Bounds on the magnetization curve of the spin-1/2 Heisenberg antiferromagnet on the anisotropic triangular lattice, J = (1, 1/2)

Spins 1/2 sit on the infinite anisotropic triangular lattice. Its 2D cell has one site (A), and A(0,1) is A shifted by (0,1) cells. Each cell's three bonds form two symmetry classes:
class 1, J₁ = 1: A–A(0,1), A–A(1,−1) (making a connected net)
class 2, J₂ = 1/2: A–A(1,0) (making chains)
H = Σ J Sᵢ·Sⱼ − h Σ Sᶻᵢ counts each bond once, with ħ = 1. Bound the ground-state energy per site e at every h ≥ 0, and the field h* at which all spins become polarized.

Decimal bounds and ranges are rounded outwards (lower ends down, upper ends up). Gaps come from the rounded bounds.

Let c₁, c₂ be the mean of ⟨S·S⟩ over each class, and m that of ⟨Sᶻ⟩. Then e = 2c₁ + (1/2)c₂ − hm. A piece with total spin T has Tᶻ ≤ T, so any rising line under its levels, plotted against T, is an operator inequality in Tᶻ. Averaged over the piece's symmetry copies, it holds for these means in any state. S₁, S₂, … are a piece's spins as listed, and a sum of spins shares its letter with its quantum number.

The bond A–A(0,1) has levels −3/4, 1/4 at T = 0, 1, so c₁ ≥ max[−3/4, 2m − 3/4].
The bond A–A(1,0) likewise gives c₂ ≥ max[−3/4, 2m − 3/4].
(a) On the triangle {A, A(1,0), A(0,1)}, T = S₁+S₂+S₃ gives S₁·S₂ + S₁·S₃ + S₂·S₃ = (1/2)T(T+1) − 9/8. Its lowest level for each T is −3/4, 3/4 at T = 1/2, 3/2, and Tᶻ averages to 3m. So
  2c₁ + c₂ ≥ max[−3/4, (9/2)m − 3/2].
(b) On the bow tie {A, A(0,1), A(−1,1), A(0,−1), A(1,−1)}, K = S₂+S₃, L = S₄+S₅, M = K+L and T = S₁+M give 2S₁·M + S₄·S₅ + S₂·S₃ = T(T+1) − M(M+1) + (1/2)L(L+1) + (1/2)K(K+1) − 9/4. Its lowest level for each T is −5/2, −5/2, 5/2 at T = 1/2, 3/2, 5/2, and Tᶻ averages to 5m. So
  8c₁ + 2c₂ ≥ max[−5/2, 25m − 10].

Minimizing e under these, with c₁ ≤ 1/4, c₂ ≤ 1/4 and |m| ≤ 1/2, gives a broken line:
h | optimal c₁, c₂ | optimal m | e ≥
0 to 17/4 | −23/68, 7/68 | 7/34 | −5/8 − (7/34)h
above 17/4 | 1/4, 1/4 | 1/2 | 5/8 − (1/2)h
As e is concave in h, and its slope is at least −1/2, only the corners need proof, each by a positive combination of the inequalities:
  h = 0: e = (1/2)(4c₁ + c₂) ≥ −5/8
  h = 17/4: e = (c₁ − 2m) + (1/4)(4c₁ + 2c₂ − 9m) ≥ −3/4 − 3/4 = −3/2

Trial states give upper bounds. In the cone state the spins have an azimuth advancing by 0° and 180° per cell along the axes, and one polar angle θ. So e ≤ −(3/8) sin²θ + (5/8) cos²θ − (1/2)h cos θ, which is least at cos θ = (1/4)h, up to 1.
State 1 has all spins up: c₁ = 1/4, c₂ = 1/4 and m = 1/2, so e ≤ 5/8 − (1/2)h.

The pieces are added one at a time below. Gaps are relative to 0.375, the size of the trial energy at h = 0. The last column is what the inequalities allow once e is at most the trial energy, before that is rounded.
h | e ≥ from bonds | with (a) | with (b) | e ≤ | gap | m over its saturated value
0 | −1.875 | −0.875 | −0.625 | −0.375 (cone) | 67% | ≤ 0.53
1 | −1.875 | −1.000 | −0.831 | −0.437 (cone) | 105% | ≤ 0.66
2 | −1.875 | −1.125 | −1.037 | −0.625 (cone) | 110% | ≤ 0.78
3 | −1.875 | −1.292 | −1.243 | −0.937 (cone) | 82% | 0.20 to 0.90
4 | −1.875 | −1.459 | −1.449 | −1.375 (state 1) | 20% | 0.37 to 1.00

Above h = 17/4 the lower bound equals the polarized state's energy, so h* ≤ 17/4. The cone is lower than that state up to h = 4. So 4.000 ≤ h* ≤ 4.250.